Spin-polarized electrons in the n = 0 Landau level at ν = 1/2 with Thomas–Fermi repulsion: bounds in the thermodynamic limit

Spin-polarized electrons are restricted to the n = 0 Landau level of the infinite plane, at filling ν = 1/2. In units of the magnetic length ℓ and e²/ℓ, the potential's Fourier transform is 2πf(q)/q with f = q/(2 + q), the level's form factor is F(q) exp(−q²/4) with F = 1, and a uniform background cancels the q = 0 term. Bound e, the least energy per particle of a translation-invariant state.

Bounds are rounded outwards (lower ones down, upper ones up). Gaps come from the printed numbers.

A full level has the exchange energy −X, with X = ½∫ f F² exp(−q²/2) dq ≈ 0.159793 (rounded up), and uniform Hartree–Fock has e₀ = −νX ≈ −0.07990. Fourier components b_G of the local filling add Σ b_G² U(G)/(2ν), where U is the direct minus the exchange potential. These periodic states (the crystals are triangular), averaged over translations, bound e from above. Each shows its first shells with |b_G| > 0.002, with U at the unrounded G, and r collects the other shells and the rounding.
Stripes of wave number 1.65, G ≈ 1.65, 4.95, 8.25: e₀ + 1·[2·0.318²·(−0.038) + 2·0.106²·(−0.002) + 2·0.064²·(−0.0005) + r] ≤ −0.08766, with r ≈ −3×10⁻⁵.
Electron crystal, G ≈ 1.90, 3.30, 5.04: e₀ + 1·[6·0.199²·(−0.036) + 6·0.043²·(−0.010) + 12·0.005²·(−0.002) + r] ≤ −0.08854, with r ≈ 2×10⁻⁵.
Two-electron bubbles, G ≈ 1.35, 2.33, 2.69: e₀ + 1·[6·0.173²·(−0.033) + 6·0.045²·(−0.027) + 6·0.068²·(−0.019) + r] ≤ −0.08686, with r ≈ −0.000187.
Three-electron bubbles, G ≈ 1.10, 1.90, 2.20: e₀ + 1·[6·0.169²·(−0.019) + 6·0.053²·(−0.036) + 6·0.066²·(−0.030) + r] ≤ −0.084, with r ≈ −0.0001.

The pair projector on relative angular momentum m has the Fourier transform 4π L_m(q²) exp(−q²/2), with Laguerre's L_m. A positive-definite interaction costs at least its Hartree energy less its self-energy, which for that projector is ν − (−1)^m per particle. Pairs with even m don't occur, so their energies can be changed freely, and the others can be lowered. So add any pair energies w_m with w_m ≤ 0 for odd m and P(q) = f F² + 2q Σ w_m L_m(q²) ≥ 0 for q ≥ 0. Then e ≥ −X − (1/2) Σ_even w_m + (3/2) Σ_odd w_m.
With w₀, …, w₂ = −0.1288, 0, 0.0039, Σ w_m L_m(x) = −0.1249 − 0.0078 x + 0.0039 x²/2!, at x = q². An exact root count shows P ≥ 0, with a local minimum of 0.00040 at q ≈ 2.00. So e ≥ −0.159793 + (−1/2)·(−0.1249) + (3/2)·0 ≥ −0.09735.
With w₀, …, w₈ = −0.13415, 0, 0.00499, 0, 0.0021, 0, −0.00087, −0.0004, 0.00001, Σ w_m L_m(x) = −0.12832 − 0.01044 x − 0.00358 x²/2! + 0.02244 x³/3! − 0.02425 x⁴/4! + 0.01306 x⁵/5! − 0.00339 x⁶/6! + 0.00032 x⁷/7! + 0.00001 x⁸/8!, at x = q². An exact root count shows P ≥ 0, with local minima of 0.00011 at q ≈ 1.88, 0.00022 at q ≈ 2.40 and 4.4 at q ≈ 4.88. So e ≥ −0.159793 + (−1/2)·(−0.12792) + (3/2)·(−0.0004) ≥ −0.09644.

The table gives the best such bound, with w_m to six places, as more m are used, so its rows are separate certificates that can beat the more coarsely rounded working above. It also describes the dual optimum (uncertified): the rings where P = 0, which carry all its structure factor, and its pairs per particle in each channel, which would be 1 without correlations.
m ≤ | e ≥ | gap | first rings, q | pairs, m = 1, 3, … | time
0 | −0.15980 | 825% | – | – | 50 ms
2 | −0.09730 | 101% | 2.00 | 3×10⁻⁸ | 0.2 s
4 | −0.09730 | 101% | 2.00 | 2×10⁻⁶, 2.67 | 0.2 s
6 | −0.09730 | 101% | 2.00 | 2×10⁻⁶, 2.67, 1.07 | 0.2 s
8 | −0.09641 | 91% | 1.88, 2.40, 4.92 | 0.08, 2.33, 0.79, 0 | 0.3 s
12 | −0.09636 | 91% | 1.87, 2.38, 4.83 | 0.08, 2.33, 0.77, 0 | 0.3 s
20 | −0.09636 | 91% | 1.87, 2.38, 4.83 | 0.08, 2.33, 0.77, 0 | 0.4 s
32 | −0.09636 | 91% | 1.86, 2.33, 4.82 | 0.08, 2.34, 0.72, 0.01 | 1 s
So −0.09636 ≤ e ≤ −0.08854, with the lower bound from the row m ≤ 12, whose own certificate isn't printed. Gaps are shares of e₀ − (−0.08854) = 0.00864, and include the trial state's error.

Other fillings, with m ≤ 20:
ν | e ≥ | e ≤ | best state tried
1/6 | −0.03672 | −0.03624 | electron crystal
1/4 | −0.05322 | −0.05160 | electron crystal
1/3 | −0.06867 | −0.06505 | electron crystal
2/5 | −0.08030 | −0.07480 | electron crystal